Sturmian bounds for H₆⁵⁺ as a trigonal prism

Nuclei 1–3 (charge 1) are at height z = 0.8, 1.2 from the z axis, at azimuths 0°, 120° and 240°; nuclei 4–6 (charge 1) are at height z = −0.8, 1.2 from the z axis, at azimuths 0°, 120° and 240°. They are held fixed. An electron in ℝ³, at distances r₁, …, r₆ from them, has H = −½Δ − 1/r₁ − … − 1/r₆ in atomic units. We enclose its ground energy E.

Bounds are rounded outwards (lower ones down, upper ones up). Gaps come from the printed bounds.

The point group D₃h makes all 6 sites equivalent. The table gives the distances Rᵢⱼ, the potential of the other charges Zⱼ, and ⟨H⟩ (rounded up) in each nucleus's own 1s orbital. Distances, overlaps and matrices are shown rounded, but used unrounded.
site | to 1 | to 2 | to 3 | to 4 | to 5 | to 6 | Σ Zⱼ/Rᵢⱼ | 1s energy
1 | 0 | 2.08 | 2.08 | 1.6 | 2.62 | 2.62 | 2.35 | −2.72
Site 1 gives E ≤ −2.72, and merging all 6 units of charge gives E ≥ −18.

In the inner product of −½Δ + k²/2, k/rᵢ = Σₙ Pᵢₙ/n, where Pᵢₙ projects on the n² Sturmians of shell n about site i (hydrogen orbitals, all with exponent k). So H ≥ −k²/2 exactly when K = Σ ZᵢPᵢₙ/n is at most k (Birman–Schwinger). Past shell N, replacing 1/n by 1/(N+1) raises K and gives a lower bound on E, while replacing it by 0 gives an upper bound. As Σₙ Pᵢₙ = 1, either leaves a finite matrix.

For N = 1, K ≤ 3 + ½Σ ZᵢPᵢ₁, and that sum's nonzero eigenvalues are those of Mᵢⱼ = S(Rᵢⱼ)Zⱼ, with the overlap S(R) = (1+kR)e^(−kR). For a positive v, the top one lies between the least and greatest (Mv)ᵢ/vᵢ (Collatz–Wielandt). At k = 3.6, S(1.6) = 0.021, S(2.08) = 0.0048 and S(2.62) = 0.00083. Each row sums to 1 + 0.021 + 2×0.0048 + 2×0.00083, which unrounded is at most 1.033. So K ≤ 3 + 1.033/2 ≤ 3.6, and E ≥ −6.48.
For the upper bound, K ≥ Σ ZᵢPᵢ₁. At k = 1.65, S(1.6) = 0.260, S(2.08) = 0.144 and S(2.62) = 0.070. Each row sums to 1 + 0.260 + 2×0.144 + 2×0.070, which unrounded is at least 1.687. So K reaches 1.687 ≥ 1.65, and E ≤ −1.36125.

More shells, with k tuned, give these bounds in interval arithmetic. Only functions invariant under D₃h are needed, as the ground state is positive.
N | functions | tail 6/(N+1) | lower | upper | gap/(−E) | time
1 | 1 | 3 | −6.19 | −1.39 | 143% | 10 ms
2 | 4 | 2 | −3.90 | −2.22 | 50% | 9 ms
3 | 10 | 3/2 | −3.45 | −2.94 | 15% | 9 ms
4 | 20 | 6/5 | −3.39 | −3.27 | 3.6% | 10 ms
6 | 56 | 6/7 | −3.359 | −3.332 | 0.81% | 10 ms
8 | 120 | 2/3 | −3.354 | −3.342 | 0.36% | 30 ms
12 | 364 | 6/13 | −3.3507 | −3.3470 | 0.11% | 0.1 s
16 | 816 | 6/17 | −3.3500 | −3.3482 | 0.054% | 0.7 s
20 | 1540 | 2/7 | −3.34964 | −3.34875 | 0.027% | 3.1 s
From N = 12 to 20 the gap falls like N^−2.8. The upper bound passes site 1's −2.72 by N = 3. An uncertified Ritz calculation in 294 Gaussians gives −3.34927.

A cut only misprices the weight beyond it. Here, uncertified, are the N = 20 trial state's weights ⟨Pᵢₙ⟩ in percent, the Gaussians' ⟨1/rᵢ⟩ = −∂E/∂Zᵢ, and the same derivative of the N = 2 lower bound.
site | n=1 | 2 | 3 | 4 | 5 | n>5 | ⟨1/rᵢ⟩ | at N=2
1 | 12.5 | 25.9 | 34.2 | 20.5 | 3.8 | 3.1 | 0.669 | 1.05
So ⟨−½Δ⟩ ≈ −3.349 + 6×0.669 ≈ 0.67.

Multiplying every length by t, at N = 16, with the nuclear repulsion U ≥ 7.049/t:
t | E | gap/(−E) | E + U at least
0.25 | [−8.8166, −8.8155] | 0.012% | 19.3
0.5 | [−5.6614, −5.6602] | 0.021% | 8.43
0.75 | [−4.1981, −4.1967] | 0.033% | 5.20
1 | [−3.3500, −3.3482] | 0.054% | 3.69
1.25 | [−2.7954, −2.7933] | 0.075% | 2.84
1.5 | [−2.4044, −2.4019] | 0.10% | 2.29
2 | [−1.8913, −1.8872] | 0.22% | 1.63
E rises with t (Lieb–Simon), so each row's lower bound holds out to the next, starting from −18 at t = 0. That keeps E + U above hydrogen's −0.5 for all t ≤ 2.